Spin conditions in density-matrix bounds: PS at 2.8 Å, (11e, 8o)

The bond is stretched from 1.91 to 2.8 Å. H is the Coulomb Hamiltonian of 11 electrons in the 8 natural orbitals of a ²B₂ CASSCF/cc-pVDZ solution, with 10 inner orbitals (6 a₁, 2 b₁, 2 b₂) kept full. This finite model is defined by its integrals in double precision, and its lower bounds say nothing about the continuum.

Orbitals (C2v labels; main atomic weights):
1 (a₁): mainly s (σ); S 3s 86%, P 3s 12%
2 (a₁): mainly s (σ); P 3s 81%, S 3s 13%
3 (b₂): S 3pπ
4 (a₁): σ; S 3p 57%, P 3p 43%
5 (b₁): π; S 3p 54%, P 3p 46%
6 (b₂): P 3pπ
7 (b₁): π*; P 3p 54%, S 3p 46%
8 (a₁): σ*; P 3p 56%, S 3p 42%

The determinant Φ with occupations |22222100⟩ and unpaired spins up lies at −738.0628 hartree. E is H's lowest doublet eigenvalue, in millihartree (mEh) from there, and −E will be called the correlation energy. How much does each way of imposing the spin tighten the lower bound, and can the bounds order the doublet and the quartet of this H?

Energy bounds are rounded outwards (lower ones down, upper ones up). The gaps and percentages that follow come from the printed numbers.

⟨H⟩ is linear in the one- and two-electron density matrices (the moments), so its minimum under conditions that every state obeys is a lower bound, here certified in interval arithmetic. The minimizing moments are called the optimum. With annihilators a, occupations n = a†a and their total N, ⟨B†B⟩ ≥ 0 for any linear combination B of monomials aa (D), a†a† (Q) or a†a (G). For aaa (T1) or a†aa (T2), the three-electron terms cancel in ⟨B†B + BB†⟩ ≥ 0. T2′ is ⟨B†B + CC†⟩ ≥ 0, where C is of type a†aa and B adds single annihilators to it.

Full CI (252 ²B₂ functions) gives a state Ψ with the leading weights |22222100⟩ 0.509, |22220120⟩ 0.179, |22221110⟩ 0.139, |22211111⟩ 0.050, |22202102⟩ 0.036, |22200122⟩ 0.025 and occupations 1.999, 1.995, 1.988, 1.758, 1.356, 1.011, 0.646, 0.247. With such a weight, Φ may lie well above the Hartree–Fock determinant, which would make relative gaps look smaller. Another doublet lies only about 2.5 mEh higher, so an optimum may resemble a mixture of states more than Ψ. Ψ proves E ≤ −165.834 and is numerically exact, so a lower bound's gap to that is its own slack. The lowest quartet (⁴B₂, led by |22221110⟩ 0.816, |22201112⟩ 0.076) is at most −154.069 and the lowest sextet (⁶A₁, led by |22121111⟩ 0.826, |22111112⟩ 0.173) is at most −102.1.

With only ⟨X(N − 11)⟩ = 0, for X = 1 or a†a, every spin is admitted. ⟨X(S_z − 1/2)⟩ = 0 admits every S ≥ 1/2. ⟨S²⟩ = 3/4 can also be put on spin-averaged moments. One can also fix ⟨S²⟩ together with any S_z of the doublet. In the top component, S_z = 1/2, which is Ψ's and has 6 ↑ and 5 ↓ electrons, ⟨S₋S₊⟩ = 3/4 − 1/2×3/2 = 0, so ⟨XS₊⟩ = 0 as well.

Lower bounds on E, with gaps over the correlation energy:
imposed | moments | DQG | DQG+T1 | DQG+T1+T2′ | seconds | ⟨S²⟩ at DQG
no spin | 352 | −180.81 (9.0%) | −176.24 (6.3%) | −168.74 (1.8%) | 0.1/0.3/1.4 | 1.11
S², averaged | 352 | −180.66 (8.9%) | −176.20 (6.3%) | −168.50 (1.6%) | 0.09/0.2/1.4 | 0.75
S_z = 1/2 alone | 876 | −177.83 (7.2%) | −174.17 (5.0%) | −167.708 (1.1%) | 0.6/1/7.0 | 1.28
S², S_z = 1/2, S₊ | 876 | −176.00 (6.1%) | −173.51 (4.6%) | −167.384 (0.93%) | 0.5/0.9/7.0 | 0.75

The top component closes 31% of the averaged DQG gap.

With S_z = 1/2 alone, the DQG optimum breaks ⟨XS₊⟩ = 0 for X = a†₆↓a₆↑.
term of XS₊ | Ψ | that optimum
a†₁↑a†₆↓a₆↑a₁↓ | 0.000 | 0.000
a†₂↑a†₆↓a₆↑a₂↓ | 0.000 | 0.001
a†₃↑a†₆↓a₆↑a₃↓ | 0.000 | −0.076
a†₄↑a†₆↓a₆↑a₄↓ | −0.013 | 0.009
a†₅↑a†₆↓a₆↑a₅↓ | −0.054 | 0.032
n₆↓ − n₆↑n₆↓ | 0.124 | 0.224
a†₆↓a†₇↑a₇↓a₆↑ | −0.046 | 0.080
a†₆↓a†₈↑a₈↓a₆↑ | −0.012 | −0.012
sum | −0.001 (0 before rounding) | 0.258

Even in the top component, the DQG optimum violates T1, for example on orbitals 3 [S 3pπ] and 6 [P 3pπ]. For B = a₆↓a₆↑a₃↓ (braces are anticommutators), {B†, B} = n₃↓n₆↑n₆↓ + (1−n₃↓)(1−n₆↑)(1−n₆↓) = 1 − n₃↓ − n₆↑ − n₆↓ + n₃↓n₆↑ + n₃↓n₆↓ + n₆↑n₆↓ has the mean 0.001 in Ψ, but −0.018 in that optimum. Alone, this inequality gives E ≥ −175.84, closing 1.6% of the gap.

There too, the DQG optimum violates T2, for example on orbitals 5 [π], 6 [P 3pπ] and 7 [π*]. For B = a†₆↑a₇↓a₅↓, {B†, B} = n₅↓(1−n₆↑)n₇↓ + (1−n₅↓)n₆↑(1−n₇↓) = n₆↑ − n₅↓n₆↑ + n₅↓n₇↓ − n₆↑n₇↓ has the mean 0.017 in Ψ, but −0.017 in that optimum. Alone, this inequality gives E ≥ −175.95, closing 0.5% of the gap.

With averaged moments, the DQG optimum violates T1, for example on orbitals 5 [π] and 7 [π*]. Take B₁ = a₇↑a₅↓a₅↑ and B₂ = a₇↓a₇↑a₅↑.
rounded mean of | averaged Ψ | DQG
{B₁†, B₁} = n₅↑n₅↓n₇↑ + (1−n₅↑)(1−n₅↓)(1−n₇↑) = 1 − n₅↑ − n₅↓ − n₇↑ + n₅↑n₅↓ + n₅↑n₇↑ + n₅↓n₇↑ | 0.001 | 0.141
{B₂†, B₂} = n₅↑n₇↑n₇↓ + (1−n₅↑)(1−n₇↑)(1−n₇↓) | 0.001 | −0.007
{B₁†, B₂} = −[n₅↑n₇↑ − (1−n₅↑)(1−n₇↑)]a†₅↓a₇↓ = (1 − n₅↑ − n₇↑)a†₅↓a₇↓ | 0.000 | −0.071
The last column's −0.007 for B₂ is already impossible, and the cross term makes it worse. For B = B₁ + 2B₂, ⟨B†B + BB†⟩ = 0.141 − 4×0.007 − 4×0.071 = −0.171, against 0.005 in the averaged Ψ.

The quartet is bounded with averaged moments and ⟨S²⟩ = 15/4. With the top component's bounds and the two trial energies, that encloses its height above the doublet.
conditions | quartet ≥ | at least | at most
DQG | −172.01 | −172.01 − (−165.834) = −6.176 | −154.069 − (−176.00) = 21.931
DQG+T1 | −163.82 | −163.82 − (−165.834) = 2.014 | −154.069 − (−173.51) = 19.441
DQG+T1+T2′ | −157.17 | −157.17 − (−165.834) = 8.664 | −154.069 − (−167.384) = 13.315
DQG+T1 proves that the doublet is the lower of the two in these orbitals, and the last rung pins the splitting to a width of 4.651, or 40% of the trial energies' difference.